Frustrating spins 1/2 on a ring of 10 with second-neighbour bonds

All 10 sites have spin s = 1/2. H = Σ J Sᵢ·Sⱼ over 20 bonds:
J = 2 on 1–3, 1–9, 2–4, 4–6, 5–7, 6–8, 7–9, 8–10
J = 1 on 1–2, 1–10, 3–4, 4–5, 6–7, 8–9
J = x on 2–3, 2–10, 3–5, 5–6, 7–8, 9–10
As x rises from 0, bound the first point x* at which the ground state's total spin changes.

Bounds are rounded outwards (lower ones down, upper ones up), and the intercepts and slopes of the states' lines are rounded up. Percentages come from the printed bounds.

Write H = A + xB. For x ≤ 0, Lieb–Mattis applies to the sublattices {1,4,7,8} and {2,3,5,6,9,10}, of spins 4×1/2 = 2 and 6×1/2 = 3, so S = 1. Let E be the lowest energy with S = 1, and F that of the other 5 sectors. Certified diagonalization (<0.1 s) gives, at x = 0:
S | multiplets | energy ≥ | slope ⟨B⟩ ≤
0 | 42 | −7.422 | −0.109
1 | 90 | −8.609 | 1.122
2 | 75 | −6.449 | 1.301
3 | 35 | −3.448 | 1.365
4 | 9 | 0.690 | 1.446
The one sector left out has energy ≥ 5.499.

Split B into solvable pieces, with S(…) summing spins:
  S₅·S(3,6) ≥ −(1/2)×(1 + 1) = −1; likewise S₁₀·S(2,9)
  S₂·S₃ ≥ −(1/2)×(1/2 + 1) = −0.75
  S₇·S₈ ≥ −(1/2)×(1/2 + 1) = −0.75
So B ≥ −2×1 − 0.75 − 0.75 = −3.5. By Weyl, F ≥ −7.422 − 3.5x while E's state at x = 0 gives E ≤ −8.608 + 1.122x, so x* ≥ 1.186/4.622 ≥ 0.256.

E and F are concave, so they lie above their chords and below their states' lines ⟨A⟩ + x⟨B⟩. The spin holds while one of E's lines is under F's chords, and has changed once one of F's lines is under E's chords. A coarse scan first finds the spin changed at x = 1, so start there.
x = 1: E ≥ −7.739 with line −8.213 + 0.475x, and F ≥ −8.01 (S = 0) with line −6.997 − 1.012x.
  −8.213 + 0.475x minus F's chord is −0.791 at 0 and 0.272 at 1, so x* ≥ 1×0.791/1.063 ≥ 0.74.
  −6.997 − 1.012x minus E's chord is 1.612 at 0 and −0.27 at 1, so x* ≤ 1×1.612/1.882 ≤ 0.86.
x = 0.8: E ≥ −7.856 with line −8.401 + 0.683x, and F ≥ −7.824 (S = 0) with line −7.144 − 0.849x.
  [0, 0.8] is safe: at worst, at 0.8, −7.854 < −7.824.
  −8.401 + 0.683x minus F's chord is −0.0306 at 0.8 and 0.292 at 1, so x* ≥ 0.8 + 0.2×0.0306/0.3226 ≥ 0.8189.
  −7.144 − 0.849x minus E's chord is 0.0328 at 0.8 and −0.254 at 1, so x* ≤ 0.8 + 0.2×0.0328/0.2868 ≤ 0.8229.
x = 0.825: E ≥ −7.8385 with line −8.3828 + 0.6598x, and F ≥ −7.845 (S = 0) with line −7.128 − 0.8688x.
  −8.3828 + 0.6598x minus F's chord is −0.03096 at 0.8 and 0.006535 at 0.825, so x* ≥ 0.8 + 0.025×0.03096/0.037495 ≥ 0.8206.
  −7.128 − 0.8688x minus E's chord is 0.03296 at 0.8 and −0.00626 at 0.825, so x* ≤ 0.8 + 0.025×0.03296/0.03922 ≤ 0.8211.

So 0.8206 ≤ x* ≤ 0.8211. The width is 0.061% of the lower end, and Weyl's bound reached 31% of that end. To first order in x, S = 0 would cross at (−7.422 + 8.609)/(1.122 + 0.109) ≈ 0.964. Classical spins start to cant near 0.587. Further diagonalization finds a ground state with S = 0 at x = 0.823, 1, 1.5, 2, 3, 5 and 10.